Counting the levels of a power-law potential

In the continuum in three dimensions, H = −∇² + V(r) (ħ = 1, mass ½), with V(r) = r^(4/3). For E = 9, 7 and 5, limit the number N(ℓ) of levels below E with angular momentum ℓ, and the total Σ(2ℓ + 1)N(ℓ).

Limits and their constants are rounded outwards to the digits shown (lower ones down, upper ones up), before being turned into whole counts. The tables' limits and the percentages come from the printed numbers.

In t = ln r, N(ℓ) counts the levels of −d²/dt² − q below −λ², where λ = ℓ + ½ and q = r²(E − V). At E = 9, q = 9r² − r^(10/3), which peaks at r ≈ 3.5 and vanishes at 5.20. As q ≤ 45.18 ≤ 7.5², only ℓ ≤ 6 can count (Hardy). Each nodal interval needs its own share of ∫q₊^p dt, where q₊ = max(q, 0) (Bargmann for p = 1, otherwise Glaser–Martin–Grosse–Thirring):
∫q₊ dt ≈ 48.600, times 1/2, gives N ≤ 24.31/λ
∫q₊² dt ≈ 1476.2, times 3/16, gives N ≤ 276.8/λ³
∫q₊⁴ dt ≈ 2075500, times 945/8192, gives N ≤ 239500/λ⁷
∫√q₊ dt ≈ 11.206, times 2/π, gives N ≤ 7.14, as V is monotonic (Calogero–Cohn)
Solvable wells in t, with y ∝ r^b, give both limits. Morse's c + A(2y − y²) has ⌈(√A − √(λ² − c))/|b| − ½⌉ levels. A negative count means none. Interval arithmetic proves:
(a) Aimed at ℓ = 0, y = (r/3.5)² allows q ≥ 45(2y − y²), so N ≥ ⌈2.854 − λ/2⌉.
(b) Aimed at ℓ = 4, y = (r/3.5)^(3/2) allows q ≤ 0.23 + 45(2y − y²), so N ≤ ⌈3.973 − 2√(λ² − 0.23)/3⌉.
(c) Aimed at ℓ = 0, y = (r/3.4)^(3/2) allows q ≤ 46(2y − y²), so N ≤ ⌈4.022 − 2λ/3⌉.
The table has the three integral limits that depend on λ, which are to be rounded down, and the lettered ones, which are to be rounded up. Then come the range that all the limits prove, Calogero and Cohn's included, and the true N from a validated node count.
ℓ | p=1 | p=2 | p=4 | (a) | (b) | (c) | proved | N
0 | 48.7 | 2220 | 30700000 | 2.60 | 3.88 | 3.69 | 3–4 | 3
1 | 16.3 | 82.1 | 14100 | 2.10 | 3.03 | 3.03 | 3–4 | 3
2 | 9.73 | 17.8 | 393 | 1.60 | 2.34 | 2.36 | 2–3 | 2
3 | 6.95 | 6.46 | 37.3 | 1.10 | 1.67 | 1.69 | 2 | 2
4 | 5.41 | 3.04 | 6.41 | 0.60 | 0.991 | 1.03 | 1 | 1
5 | 4.42 | 1.67 | 1.58 | 0.10 | 0.33 | 0.36 | 1 | 1
6 | 3.74 | 1.01 | 0.49 | −0.40 | −0.34 | −0.31 | 0 | 0
The total, 56, is bracketed by 3 + 9 + 10 + 14 + 9 + 11 = 56 and 4 + 12 + 15 + 14 + 9 + 11 = 65. For ℓ ≤ 6, Bargmann alone allows 311, and all the integrals 143. Numerically, as λ rises from ½, N drops at λ ≈ 2.076, 3.958 and 5.807. These have Σλ ≈ 11.841 and Σλ³ ≈ 266.77, which are 49% and 96% of their Lieb–Thirring limits, 24.31 and 276.8.

At E = 7, q = 7r² − r^(10/3), which peaks at r ≈ 2.9 and vanishes at 4.30. As q ≤ 24.11 ≤ 5.5², only ℓ ≤ 4 can count. The integrals are about 25.928, 420.18, 168140 and 8.1852, so N ≤ 12.97/λ, 78.79/λ³, 19400/λ⁷ and 5.22.
(a) Aimed at ℓ = 0, y = (r/2.9)² allows q ≥ 24(2y − y²), so N ≥ ⌈1.949 − λ/2⌉.
(b) Aimed at ℓ = 3, y = (r/2.9)^(3/2) allows q ≤ 0.13 + 24(2y − y²), so N ≤ ⌈2.766 − 2√(λ² − 0.13)/3⌉.
(c) Aimed at ℓ = 0, y = (r/2.8)^(3/2) allows q ≤ 25(2y − y²), so N ≤ ⌈17/6 − 2λ/3⌉.
ℓ | p=1 | p=2 | p=4 | (a) | (b) | (c) | proved | N
0 | 25.94 | 631 | 2490000 | 1.69 | 2.54 | 2.50 | 2–3 | 2
1 | 8.65 | 23.4 | 1140 | 1.19 | 1.80 | 1.84 | 2 | 2
2 | 5.19 | 5.05 | 31.8 | 0.69 | 1.12 | 1.17 | 1–2 | 1
3 | 3.71 | 1.84 | 3.02 | 0.19 | 0.45 | 0.50 | 1 | 1
4 | 2.89 | 0.87 | 0.52 | −0.31 | −0.22 | −0.16 | 0 | 0
The total, 20, is bracketed by 2 + 6 + 5 + 7 = 20 and 3 + 6 + 10 + 7 = 26.

At E = 5, q = 5r² − r^(10/3), which peaks at r ≈ 2.3 and vanishes at 3.34. As q ≤ 10.4 ≤ 3.5², only ℓ ≤ 2 can count. The integrals are about 11.1803, 78.125, 5812.9 and 5.3749, so N ≤ 5.591/λ, 14.65/λ³, 670.6/λ⁷ and 3.43.
(a) Aimed at ℓ = 0, y = (r/2.3)² allows q ≥ 10(2y − y²), so N ≥ ⌈1.081 − λ/2⌉.
(b) Aimed at ℓ = 2, y = (r/2.3)^(3/2) allows q ≤ 0.4 + 10(2y − y²), so N ≤ ⌈1.609 − 2√(λ² − 0.4)/3⌉ for λ² > 0.4.
(c) Aimed at ℓ = 0, y = (r/2.2)^(3/2) allows q ≤ 11(2y − y²), so N ≤ ⌈1.712 − 2λ/3⌉.
ℓ | p=1 | p=2 | p=4 | (a) | (b) | (c) | proved | N
0 | 11.2 | 118 | 85900 | 0.83 | none | 1.38 | 1–2 | 1
1 | 3.73 | 4.35 | 39.3 | 0.33 | 0.71 | 0.72 | 1 | 1
2 | 2.24 | 0.94 | 1.10 | −0.17 | −0.003 | 0.05 | 0 | 0
The total, 4, is bracketed by 1 + 3 = 4 and 2 + 3 = 5.

Where the rounded working above lands on a short decimal, the bound is taken one unit further out, to allow for the digits not shown.